Building the Kantorovich potential of five electrons on 10 sites of a face-centred cubic lattice

A finite lattice model has five electrons, at most one per site. With coordinates in units of 1/√2, the sites are A (0,0,0), B (2,0,0), C (1,1,0), D (2,2,0), E (1,3,0), F (0,4,0), G (0,1,1), H (3,2,1), J (2,3,1), K (1,4,1). The Coulomb pair energy 120/r is rounded to w = 120, 85, 69, 60, 54, 45, 42, 40, 38 at squared distances r² = 1, 2, 3, 4, 5, 7, 8, 9, 10. The mean occupations are ρ = A 0.6, B 0.4, C 0.8, D 0.8, E 0.4, F 0.4, G 0.2, H 0.6, J 0.6, K 0.2. A plan is a mixture of configurations (lists of occupied sites) with these means, and V is the least mean repulsion of any plan. No quantum state with these occupations has less.

The pair energies are
   B   C   D   E   F   G   H   J   K
A 85 120  60  54  42 120  45  45  40
B    120  85  54  38  69  69  54  40
C        120  85  54 120  69  69  54
D            120  60  69 120 120  69
E                120  69  69 120 120
F                     54  45  69 120
G                         54  60  54
H                            120  60
J                                120

Given any potential u on the sites, call a configuration's repulsion minus its sum of u its net energy. If c is the lowest of the 252 net energies, averaging gives V ≥ c + Σ u_i ρ_i. Start from the potential of ρ less the one unit of charge nearest the site (its own first), rounded: u = A 254, B 275, C 365, D 386, E 345, F 211, G 283, H 298, J 335, K 257. The lowest is BDFGJ, with c = 678 − 275 − 386 − 211 − 283 − 335 = −812, so V ≥ −812 + 1573.4 = 761.4.

If every lowest configuration has at most k electrons in a set S, but ρ(S) > k, raising u on S by δ gains δ(ρ(S) − k), until a fuller configuration ties. Each step scans many sets for an S with a large gain. It lists the configurations that are lowest, then one that ties with them soonest and its present net energy.
1. S = ACDEF has ρ = 3 but gets 2 from BDFGJ. ABDFJ has 3 there, at 658 − 254 − 275 − 386 − 211 − 335 = −803, so δ = 9. Now u = (263, 275, 374, 395, 354, 220, 283, 298, 335, 257), c = −830, V ≥ 770.4.
2. S = BCDHJ has ρ = 3.2 but gets at most 3 from ABDFJ, ACDHK, ACEHK, BDFGJ. BCDFJ has 4 there, at 789 − 275 − 374 − 395 − 220 − 335 = −810, so δ = 20. Now u = (263, 295, 394, 415, 354, 220, 283, 318, 355, 257), c = −890, V ≥ 774.4.
3. S = E has ρ = 0.4 but gets none from ABDFJ, ACDHK, BCDFJ, BDFGJ. ACEHJ has 1 there, at 796 − 263 − 394 − 354 − 318 − 355 = −888, so δ = 2. Now u = (263, 295, 394, 415, 356, 220, 283, 318, 355, 257), c = −890, V ≥ 775.2.
4. S = ACDEFG has ρ = 3.2 but gets 3 from ABDFJ, ACDHK, ACEHJ, BCDFJ, BDFGJ. ACDFJ has 4 there, at 759 − 263 − 394 − 415 − 220 − 355 = −888, so δ = 2. Now u = (265, 295, 396, 417, 358, 222, 285, 318, 355, 257), c = −896, V ≥ 775.6.
5. S = DE has ρ = 1.2 but gets 1 from ABDFJ, ACDFJ, ACDHK, ACEHJ, BCDFJ, BDFGJ. BDEGH has 2 there, at 778 − 295 − 417 − 358 − 285 − 318 = −895, so δ = 1. Now u = (265, 295, 396, 418, 359, 222, 285, 318, 355, 257), c = −897, V ≥ 775.8.

The lowest configurations can now be mixed into ρ, and such a plan attains the bound:
probability | configuration | repulsion | sum of u
0.2 | ACDFJ | 120 + 60 + 42 + 45 + 120 + 54 + 69 + 60 + 120 + 69 = 759 | 1656
0.2 | ACDHK | 120 + 60 + 45 + 40 + 120 + 69 + 54 + 120 + 69 + 60 = 757 | 1654
0.2 | ACEHJ | 120 + 54 + 45 + 45 + 85 + 69 + 69 + 69 + 120 + 120 = 796 | 1693
0.2 | BCDFJ | 120 + 85 + 38 + 54 + 120 + 54 + 69 + 60 + 120 + 69 = 789 | 1686
0.2 | BDEGH | 85 + 54 + 69 + 69 + 120 + 69 + 120 + 69 + 69 + 54 = 778 | 1675
Hence V = 0.2·759 + 0.2·757 + 0.2·796 + 0.2·789 + 0.2·778 = 775.8, which is 136.04 below the mean field, Σ_{i<j} w_ij ρ_i ρ_j = 911.84. Relative to that 136.04, the gap was 11% initially, 4.0% after step 1, 0.44% after step 3 and 0.15% after step 4.

Other starting points would have given:
trial potential | u, rounded | lowest | V ≥ | gap
zero | 0, 0, 0, 0, 0, 0, 0, 0, 0, 0 | ABFHK | 584 | 141%
the Hartree potential Σ_{j≠i} w_ij ρ_j | 302, 347, 389, 410, 417, 283, 379, 346, 383, 353 | BEGHK | 639 | 101%
the Fermi–Amaldi potential, 4/5 of Σ_{j≠i} w_ij ρ_j | 242, 278, 311, 328, 334, 226, 303, 277, 307, 283 | BEGHK | 642.2 | 98%